Delsarte–Yudin and Cohn–Woo three-point bounds for 21 particles on the sphere S¹² with the Gaussian core exp(−3r²)

N = 21 classical particles lie on the unit sphere in ℝ¹³, and r is the chord between two. The energy E sums exp(−3r²) over all 210 pairs, and E₀ is its minimum.

Bounds are rounded outwards (lower ones down, upper ones up). The percentages that pairs and triples leave or close come from the printed bounds.

With t = x·y = 1 − r²/2, a pair has f(t) = exp(6t − 6). The zonal polynomials of S¹² are P₁ = t, P₂ = (13t² − 1)/12, P₃ = (5t³ − t)/4, P₄ = (85t⁴ − 30t² + 1)/56, … By the addition theorem, each structure factor S_k = 1 + (2/21) Σ_pairs P_k(t) is a sum of squares. For h = Σ c_k P_k,
E = 220.5 c₀ − 10.5 h(1) + Σ_pairs (f − h) + 10.5 Σ_(k≥1) c_k S_k,
so E₀ ≥ 220.5 c₀ − 10.5 h(1) if h ≤ f and c₁, c₂, … ≥ 0.

Where should h touch f? The uniform moments are ⟨t^j⟩ = 0, 1/13, 0, … If S₁ to S_m vanished, a particle's 20 partners would have Σ t^j = 21⟨t^j⟩ − 1 = −1, 8/13, −1, … up to j = m. Rule m, the Gauss or Radau quadrature for these sums, puts w partners at each root t of a polynomial. As f's derivatives are nonnegative, its Hermite interpolant there is an h ≤ f. Each has c_k ≥ 0, and proves E₀ ≥ 10.5 Σ w f. The last column is the rule's own 1 + Σ w P_(m+1)(t), which no real configuration can make negative. All entries are calculated from the unrounded t and w.
m | polynomial | t (w) | f(t) | lower bound | S_(m+1)
1 | 20t + 1 | −1/20 (20) | 0.001836 | 0.3856 | −0.61
2 | (t + 1)(247t + 5) | −1 (0.61), −0.020 (19.39) | 6.144×10⁻⁶, 0.002195 | 0.4470 | 0.49
At m = 3, 91t² + 156t + 5 has a root outside (−1, 1). Rule 2 has S₄ = 1.9, S₅ = 0.36, S₆ = 1.5, S₇ = 0.41, S₈ = 1.6, and nothing negative up to k = 14, so by duality those degrees add nothing.

For an explicit h of degree 2, round the nodes to −1, 0, 0 (doubled where h is tangent). Calculated unrounded and shown to 6 decimals, f's divided differences are
order 0: 0.000006, 0.002479, 0.002479
order 1: 0.002473, 0.014873
order 2: 0.0124
h = 0.000006 + 0.002473(t + 1) + 0.0124(t + 1)t
= 0.002479 + 0.014873t + 0.0124t²
= 0.003433 + 0.014873 P₁ + 0.011446 P₂.
Here f − h = (t + 1)t² f⁽³⁾(ξ)/6 ≥ 0, h(1) = 0.02975 and E₀ ≥ 0.444.

Could real particles follow rule 2? Call its shells A, B. The polynomials ℓ_a = Σ ℓ_ak P_k that are 1 on shell a and 0 on the others are −0.0207 − 1.0207 P₁, 1.0207 + 1.0207 P₁. Sums of their products would be uniform averages, so a pair in shell c, at t, would carry 21 Σ ℓ_ak ℓ_bk P_k(t)/n_k − ℓ_a(1)δ_bc − ℓ_b(1)δ_ac triangles with the other sides a and b, where n_k = 1, 13 counts harmonics. The table uses the unrounded t and ℓ.
ab on c | Gram determinant | count
AA on A | −4 | 0.409
AB on A | −1.041 | −0.801
BB on A | −0.002 | 20.194
AA on B | −1.041 | −0.025
AB on B | −0.002 | 0.633
BB on B | 0.999 | 17.76
The count is negative for AB on A and AA on B. The count is positive, although a negative determinant forbids the triangle, for AA on A, BB on A and AB on B.

For three distinct particles x, y, z let u = x·y, v = x·z, p = y·z − uv and q = (1 − u²)(1 − v²). The zonal polynomials of the azimuths about x become Q₀ = 1, Q₁ = p, Q₂ = (12p² − q)/11, Q₃ = (14p³ − 3pq)/11, Q₄ = (224p⁴ − 84p²q + 3q²)/143, Q₅ = (288p⁵ − 160p³q + 15pq²)/143, … Averaged over triples, M_k[i, j] = 19⟨u^i v^j Q_k⟩ + ⟨u^(i+j) (1 − u²)^k⟩ is positive semidefinite, by the same addition theorem, and the Gram determinant requires q ≥ p². A semidefinite program adds this up to total degree D, and interval arithmetic verifies its bound.
D | moments | nearest shells t (w) with w > 0.06, uncertified | lower bound | seconds
4 | 10 | −1 (0.6), −0.35 (0.2), −0.02 (19.2) | 0.4511 | 0.3
6 | 22 | −0.95 (0.7), −0.05 (6.8), −0.0003 (12.5) | 0.4561 | 0.5
8 | 40 | −0.94 (0.6), −0.45 (0.1), −0.01 (19.1) | 0.46059 | 0.9
10 | 66 | −1 (0.2), −0.94 (0.5), −0.06 (4.6), −0.001 (14.7) | 0.46241 | 2.9
12 | 101 | −1 (0.1), −0.96 (0.5), −0.12 (1.2), −0.01 (17.6), 0.07 (0.5) | 0.46288 | 3.8
14 | 146 | −1 (0.1), −0.95 (0.5), −0.04 (10), 0.01 (9.3) | 0.46300 | 11

The best of 1000 numerical descents has, numerically, 2 kinds of site (16 + 5). Its pairs lie at t = −0.979 (×8), −0.066 (×10), −0.039 (×80), 0.010 (×112), where f = 6.958×10⁻⁶, 0.001666, 0.001961, 0.002638 (at the unrounded t). Its verified energy gives 0.46300 ≤ E₀ ≤ 0.46905. Pairs alone leave 4.7% of the upper bound. Triples close 18.6% of that at D = 4, 41.3% at D = 6, 61.6% at D = 8, 69.9% at D = 10, 72.0% at D = 12 and 72.6% at D = 14, leaving 1.3%.

At D = 8 the gain over pairs (uncertified) falls to 13% without M₁ and 25% without M₂. It stays above 95% without any one of q ≥ p², M₀, M₃ and M₄. At D = 14, S₁ to S₄ are 0.018, 0.055, 0.47, 1.9 in the relaxed optimum and 0.0040, 0.14, 0.35, 2.0 in the trial. On the trial, the certificate's slack comes from M₂ (87%), M₁ (9%) and smaller terms (4%).